Lowest subband of a wire with a stepped section with 100 meV barriers

In this cross-section the outer rectangles reach to infinity. The inner columns are 3, 6 and 6 nm wide, and the inner rows, from the top, 3 and 3 nm high.

  1    2    3    4    5
  6    7   [8]  [9]  10
 11  [12] [13]  14   15
 16   17   18   19   20

Brackets mark the well material, with V = 0 and effective mass m = 0.35. Elsewhere V = 100 meV and m = 0.4. Bound the lowest level E of −∇·c∇ + V in the plane, where c = (38.1/m) meV·nm². Where is the coarse lower bound's slack?

Bounds are rounded outwards (lower ones down, upper ones up). Gaps come from the printed bounds.

In meV and nm, c = 108.9 in the well and 95.25 outside. Motion along any one column or row costs at least that line's one-dimensional lowest level ε.

line | well widths | ε ≥
column 1, 6, 11, 16 | no well | 100
column 2, 7, 12, 17 | 3 nm | 37.4
column 3, 8, 13, 18 | 6 nm | 15.6
column 4, 9, 14, 19 | 3 nm | 37.4
column 5, 10, 15, 20 | no well | 100
row 1, 2, 3, 4, 5 | no well | 100
row 6, 7, 8, 9, 10 | 12 nm | 5.2
row 11, 12, 13, 14, 15 | 9 nm | 8.4
row 16, 17, 18, 19, 20 | no well | 100

With ε as the potential along the other axis, and the smaller c throughout, the adiabatic bound is E ≥ 24.3 by columns and 21.1 by rows. Hard walls around a 6×6 nm rectangle give E ≤ 108.9×π²/18 ≤ 59.8, already a bound state.

Hersch's method gives each shared border its own number p, and adds p∫ψ² over that border to the energy on one side and −p∫ψ² on the other, which changes nothing in total. Each rectangle then separates into intervals with these Robin coefficients at their ends (c∂ψ/∂n + pψ = 0), and E is at least the lowest rectangle's level. The table gives each interval's two coefficients and its ground state, with rounded constants and coordinates measured within the rectangle, and adds up the exact levels, each rounded down.

rectangle | x ends: ground state | y ends: ground state | level ≥
1 | (open, −68): exp(0.714x) | (−49, open): exp(−0.514y) | 100 − 48.6 − 25.3 = 26.1
2 | (68, −64): sinh(0.671x + 1.7) | (−54, open): exp(−0.567y) | 100 − 43.0 − 30.7 = 26.3
3 | (64, 17): sin(0.287x + 0.40) | (−88, open): exp(−0.924y) | 100 + 7.8 − 81.4 = 26.4
4 | (−17, 70): sinh(0.136(6−x) + 0.19) | (−83, open): exp(−0.871y) | 100 − 1.8 − 72.4 = 25.8
5 | (−70, open): exp(−0.735x) | (−45, open): exp(−0.472y) | 100 − 51.5 − 21.3 = 27.2
6 | (open, −63): exp(0.661x) | (−55, 49): cosh(0.580(3−y) + 1.4) | 100 − 41.7 − 32.0 = 26.3
7 | (63, −68): cosh(0.715x + 1.6) | (−49, 54): sinh(0.512(3−y) + 1.5) | 100 − 48.7 − 25.0 = 26.3
8 | (68, 31): sin(0.309x + 0.46) | (0, 88): cos(0.378y) | 10.4 + 15.5 = 25.9
9 | (−31, 99): sinh(0.274(6−x) + 0.31) | (56, 83): cos(0.560y − 0.74) | −8.2 + 34.1 = 25.9
10 | (−99, open): exp(−1.04x) | (76, 45): cos(0.556y − 0.96) | 100 − 102.9 + 29.4 = 26.5
11 | (open, −98): exp(1.03x) | (51, 55): cos(0.536y − 0.78) | 100 − 100.9 + 27.3 = 26.4
12 | (98, −34): sinh(0.233x + 0.26) | (84, 49): cos(0.547y − 0.95) | −6.0 + 32.6 = 26.6
13 | (34, 62): sin(0.310(6−x) + 0.50) | (88, 0): cos(0.378(3−y)) | 10.4 + 15.5 = 25.9
14 | (−62, 34): cosh(0.651(6−x) + 0.62) | (53, −56): cosh(0.589y + 1.8) | 100 − 40.4 − 33.1 = 26.5
15 | (−34, open): exp(−0.357x) | (63, −76): cosh(0.799y + 1.2) | 100 − 12.2 − 60.9 = 26.9
16 | (open, −66): exp(0.693x) | (open, −51): exp(0.535y) | 100 − 45.8 − 27.4 = 26.8
17 | (66, −20): sin(0.102x + 0.15) | (open, −84): exp(0.882y) | 100 + 0.9 − 74.1 = 26.8
18 | (20, 65): sin(0.296(6−x) + 0.41) | (open, −88): exp(0.924y) | 100 + 8.3 − 81.4 = 26.9
19 | (−65, 55): cosh(0.682(6−x) + 1.2) | (open, −53): exp(0.556y) | 100 − 44.4 − 29.5 = 26.1
20 | (−55, open): exp(−0.577x) | (open, −63): exp(0.661y) | 100 − 31.8 − 41.7 = 26.5

Hence E ≥ 25.8, set by rectangle 4. Subdividing tightens this. Each row below uses the optimal p on its grid for the lower bound, and Rayleigh–Ritz with piecewise biquadratic functions for the upper one. Those end in exponential tails.

parts per inner side | per open side | numbers p | lower | upper | gap/upper | time
1 | 1 | 31 | 26.07 | 26.89 | 3.0% | 10 ms
2 | 2 | 142 | 26.38 | 26.70 | 1.2% | 30 ms
4 | 4 | 604 | 26.532 | 26.617 | 0.32% | 70 ms
8 | 8 | 2488 | 26.581 | 26.602 | 0.079% | 0.4 s
16 | 17 | 10676 | 26.5953 | 26.6004 | 0.019% | 2.3 s

Against 26.6004, the adiabatic 24.3 is 8.6% too low, Hersch's 25.8 is 3.0% too low, and the hard-wall value is 2.25 times as high.

With undivided rectangles, the best p makes all 20 levels equal, and their Lagrange multipliers act as probabilities. On the best trial state the 20 inequalities have a total slack of 26.6004 − 26.07 ≈ 0.53. The shares, uncertified, are:

rectangle | multiplier | trial probability | slack
8 | 39.7% | 40.6% | 27.1%
13 | 39.4% | 40.0% | 25.2%
9 | 7.9% | 6.6% | 10.6%
12 | 5.1% | 4.5% | 6.4%
3 | 1.9% | 2.0% | 0.6%
18 | 1.9% | 1.9% | 0.7%
14 | 1.5% | 1.8% | 17.8%
7 | 1.2% | 1.5% | 9.5%
4 | 0.7% | 0.5% | 0.3%
19 | 0.1% | 0.1% | 0.6%
the other ten together | 0.6% | 0.5% | 1.2%